Bounds on the magnetization curve of the spin-1 Heisenberg antiferromagnet on a modulated triangular lattice, J = (1, 1/4, 1/3)

Spins 1 sit on an infinite triangular lattice with a periodic pattern of couplings. Its 2D cell has two sites (A, B), and A(1,0) is A shifted by (1,0) cells. Each cell's six bonds form three symmetry classes:
class 1, J₁ = 1: A–A(1,0) (making chains)
class 2, J₂ = 1/4: B–B(1,0) (making chains)
class 3, J₃ = 1/3: A–B, A–B(1,0), A–B(0,1), A–B(1,1) (making a connected net)
H = Σ J Sᵢ·Sⱼ − h Σ Sᶻᵢ counts each bond once, with ħ = 1. Bound the ground-state energy per site e at every h ≥ 0, and the field h* at which all spins become polarized.

Decimal bounds and ranges are rounded outwards (lower ends down, upper ends up), the cone's coefficient of sin²θ up and its highest h down. Gaps and the trial energy's size come from the rounded bounds.

Let c₁, c₂, c₃ be the mean of ⟨S·S⟩ over each class, and m that of ⟨Sᶻ⟩, which by site letter is m = (1/2)m(A) + (1/2)m(B). Then e = (1/2)c₁ + (1/8)c₂ + (2/3)c₃ − hm. A piece with total spin T has Tᶻ ≤ T, so any rising line under its levels, plotted against T, is an operator inequality in Tᶻ. Averaged over the piece's symmetry copies, it holds for these means in any state. S₁, S₂, … are a piece's spins as listed, and a sum of spins shares its letter with its quantum number.

The bond A–A(1,0) has levels −2, −1, 1 at T = 0, 1, 2, so c₁ ≥ max[−2, 2m(A) − 2, 4m(A) − 3].
The bond B–B(1,0) likewise gives c₂ ≥ max[−2, 2m(B) − 2, 4m(B) − 3].
The bond A–B likewise gives c₃ ≥ max[−2, m(A) + m(B) − 2, 2m(A) + 2m(B) − 3].
(a) On the triangle {A, B, A(−1,0)}, T = S₁+S₂+S₃ gives S₁·S₂ + S₁·S₃ + S₂·S₃ = (1/2)T(T+1) − 3. Its lowest level for each T is −3, −2, 0, 3 at T = 0, 1, 2, 3, and Tᶻ averages to 2m(A) + m(B). So
  c₁ + 2c₃ ≥ max[−3, 2m(A) + m(B) − 3, 4m(A) + 2m(B) − 4, 6m(A) + 3m(B) − 6].
(b) On the bow tie {A, B, A(−1,0), A(1,0), B(1,0)}, K = S₂+S₃, L = S₄+S₅, M = K+L and T = S₁+M give 2S₁·M + S₄·S₅ + S₂·S₃ = T(T+1) − M(M+1) + (1/2)L(L+1) + (1/2)K(K+1) − 6. Its lowest level for each T is −7, −8, −8, −8, 0, 10 at T = 0, 1, 2, 3, 4, 5, and Tᶻ averages to 3m(A) + 2m(B). So
  4c₁ + 6c₃ ≥ max[−8, 24m(A) + 16m(B) − 32, 30m(A) + 20m(B) − 40].

Minimizing e under these, with c₁ ≤ 1, c₂ ≤ 1, c₃ ≤ 1, |m(A)| ≤ 1 and |m(B)| ≤ 1, gives a broken line:
h | optimal c₁, c₂, c₃ | optimal m(A), m(B) | e ≥
0 to 2/9 | −2, −2, 0 | 0, 0 | −5/4
2/9 to 2/3 | −5/4, −2, −1/2 | 3/8, 0 | −29/24 − (3/16)h
2/3 to 22/15 | −13/8, −1, −1/4 | 3/16, 1/2 | −53/48 − (11/32)h
22/15 to 10/3 | −2, 1, 0 | 0, 1 | −7/8 − (1/2)h
10/3 to 16/3 | −1, 1, 1/2 | 1/2, 1 | −1/24 − (3/4)h
above 16/3 | 1, 1, 1 | 1, 1 | 31/24 − h
As e is concave in h, and its slope is at least −1, only the corners need proof, each by a positive combination of the inequalities. For example:
  h = 0: e = (1/18)c₁ + (1/8)c₂ + (2/9)(2c₁ + 3c₃) ≥ −1/9 − 1/4 − 8/9 = −5/4
  h = 22/15: e = (2/15)(c₁ − 2m(A)) + (1/8)(c₂ − 4m(B)) + (7/30)(c₁ + 2c₃ − 2m(A) − m(B)) + (1/15)(2c₁ + 3c₃) ≥ −4/15 − 3/8 − 7/10 − 4/15 = −193/120
  h = 16/3: e = (7/6)(−m(B)) + (1/6)(c₁ − 4m(A)) + (1/8)(c₂ − 4m(B)) + (1/3)(c₁ + 2c₃ − 6m(A) − 3m(B)) ≥ −7/6 − 1/2 − 3/8 − 2 = −97/24

Trial states give upper bounds. In the cone state the spins have azimuth 0° at A, 105° at B, advancing by 150° and 0° per cell along the axes, and one polar angle θ. So e ≤ −0.7138 sin²θ + (31/24) cos²θ − h cos θ, which is least at cos θ ≈ 0.2493 h, up to 1.
State 1 has all spins up: c₁ = 1, c₂ = 1, c₃ = 1 and m = 1, so e ≤ 31/24 − h.

The pieces are added one at a time below. Gaps are relative to 0.713, the size of the trial energy at h = 0. The last column is what the inequalities allow once e is at most the trial energy, before that is rounded.
h | e ≥ from bonds | with (a) | with (b) | e ≤ | gap | m over its saturated value
0 | −2.584 | −1.584 | −1.250 | −0.713 (cone) | 75% | ≤ 0.55
1 | −2.584 | −1.584 | −1.448 | −0.838 (cone) | 86% | ≤ 0.73
2 | −2.625 | −1.875 | −1.875 | −1.212 (cone) | 93% | ≤ 0.85
3 | −3.042 | −2.375 | −2.375 | −1.835 (cone) | 76% | 0.21 to 0.95
4 | −3.542 | −3.042 | −3.042 | −2.708 (cone) | 47% | 0.43 to 1.00
5 | −4.125 | −3.792 | −3.792 | −3.708 (state 1) | 12% | 0.70 to 1.00

Above h = 16/3 the lower bound equals the polarized state's energy, so h* ≤ 16/3 < 5.334. The cone is lower than that state up to h = 4.010. Small tilts εu, with u = 1, 0 on A, B and reversed with each step along the first axis, do better. As Σ(uᵢ − uⱼ)² is 4, 0 and 4 by class, they change a cell's energy by ε²/2 times hΣSᵢuᵢ² − ΣJSᵢSⱼ(uᵢ − uⱼ)² = h − 16/3, which is negative for h < 16/3. So h* = 16/3 exactly.